N–H stretches of carbamic acid with 4 quanta

In carbamic acid (SMILES NC(=O)O), with the dihedral O–C–O–H near 0°, take 2 N–H bonds that share their N atom, namely those of the NH₂ group, and no other motion. With Δrᵢ a bond's extension and Morse parameters a = (2.1, 2.12) Å⁻¹, let xᵢ = aᵢΔrᵢ ∈ ℝ, pᵢ = −i∂/∂xᵢ and yᵢ = 1 − exp(−xᵢ). Masses, angles and B3LYP/def2-SVP force constants, rounded, give in cm⁻¹

H = 79.1p₁² + 80.6p₂² − 5.39p₁p₂ + 43500y₁² + 42200y₂² − 490y₁y₂.

With eigenvalues E₀ ≤ E₁ ≤ … counted by multiplicity, enclose the cluster E₁₀ to E₁₄, in which the bonds share 4 quanta. All claims are about this model, not about experiment.

Bounds, including derived ones and the highest Ritz value, are rounded outwards (lower ones down, upper ones up), and the fraction paid for each cross term is rounded up. Percentages come from the printed numbers.

Uncoupled, the Morse levels are 3709.906(v + ½) − 79.1(v + ½)² for bond 1 and 3688.534(v + ½) − 80.6(v + ½)² for bond 2. In products of those states the cluster's diagonal energies are 16914.9 for |40⟩; 17362.4 for |31⟩; 17492.3 for |22⟩; 17304.6 for |13⟩; 16799.4 for |04⟩. Moving one quantum gives elements such as ⟨40|H|31⟩ = −122.4, ⟨31|H|22⟩ = −150.3, ⟨22|H|13⟩ = −150.2 and ⟨13|H|04⟩ = −122.0; for harmonic bonds 1 and 2 with a single quantum it would be −2.695·23.16 − 245/23.16 = −73.0, where 23.16 is the geometric mean of √(43500/79.1) and √(42200/80.6). The eigenvalues of this block are the usual local-mode estimate, and are not bounds.

To count levels, pay for each cross term out of its two squares (2|ab| ≤ a² + b²). That leaves 0.966 of the pᵢ² terms and 0.994 of the yᵢ² terms, so H is at least a sum of Morse oscillators with levels 3635.337(v + ½) − 76.4106(v + ½)² for bond 1 and 3614.394(v + ½) − 77.8596(v + ½)² for bond 2. It gives E₁₀ ≥ 16486.6, which is 281 too low. But it has just 15 states with at most 4 quanta, and the lowest of the others, |05⟩, proves E₁₅ ≥ 19322.4.

That is 1678 above the highest Ritz value in those 15 products, 17644.46, so Temple's inequality, with that Ritz vector's variance, gives E₁₄ ≥ 17633.39. For the other levels it would divide by spacings inside the cluster. Lehmann's method needs only the outer gap: if (H − λ)(H − 19322.4) is negative on a j-dimensional space, then E_(15−j) > λ. The table gives the distance between Lehmann's and Ritz's bounds before rounding (but with their floating-point margins), for three levels and for the widest in the cluster, which is also given relative to the cluster's spread of 874.

quanta in the basis | functions | E₀ | E₁₀ | E₁₄ | widest | widest/spread | time
≤ 4 | 15 | 9.7×10⁻⁵ | 4.8 | 11 | 13 | 1.5% | 30 ms
≤ 6 | 28 | 1.9×10⁻⁶ | 0.95 | 0.54 | 2.1 | 0.24% | 30 ms
≤ 8 | 45 | 5.5×10⁻⁷ | 0.030 | 0.016 | 0.051 | 0.0058% | 40 ms
≤ 10 | 66 | 6.4×10⁻⁷ | 0.0016 | 0.00068 | 0.0018 | 0.00021% | 50 ms

The best enclosures are 3658.71196 ≤ E₀ ≤ 3658.71197 and the following. The last column is the Ritz state's weight on products with all quanta in one bond, uncertified.

level | enclosure | block's eigenvalue | which is | weight
E₁₀ | [16767.3968, 16767.3985] | 16768.82 | too high | 0.94
E₁₁ | [16878.4458, 16878.4474] | 16879.93 | too high | 0.92
E₁₂ | [17205.3789, 17205.3808] | 17208.02 | too high | 0.08
E₁₃ | [17370.9214, 17370.9229] | 17373.66 | too high | 0.06
E₁₄ | [17640.9222, 17640.9230] | 17643.04 | too high | 0.01

The same calculation encloses the lower clusters. The lowest 2 levels of a cluster span [138.77, 138.78] with 1 quantum, [90.773, 90.774] with 2, [80.503, 80.504] with 3 and [111.04, 111.06] with 4.

Gaps and ratios use the printed bounds unless stated. Intermediate decimals and uncertified values are each rounded from full precision.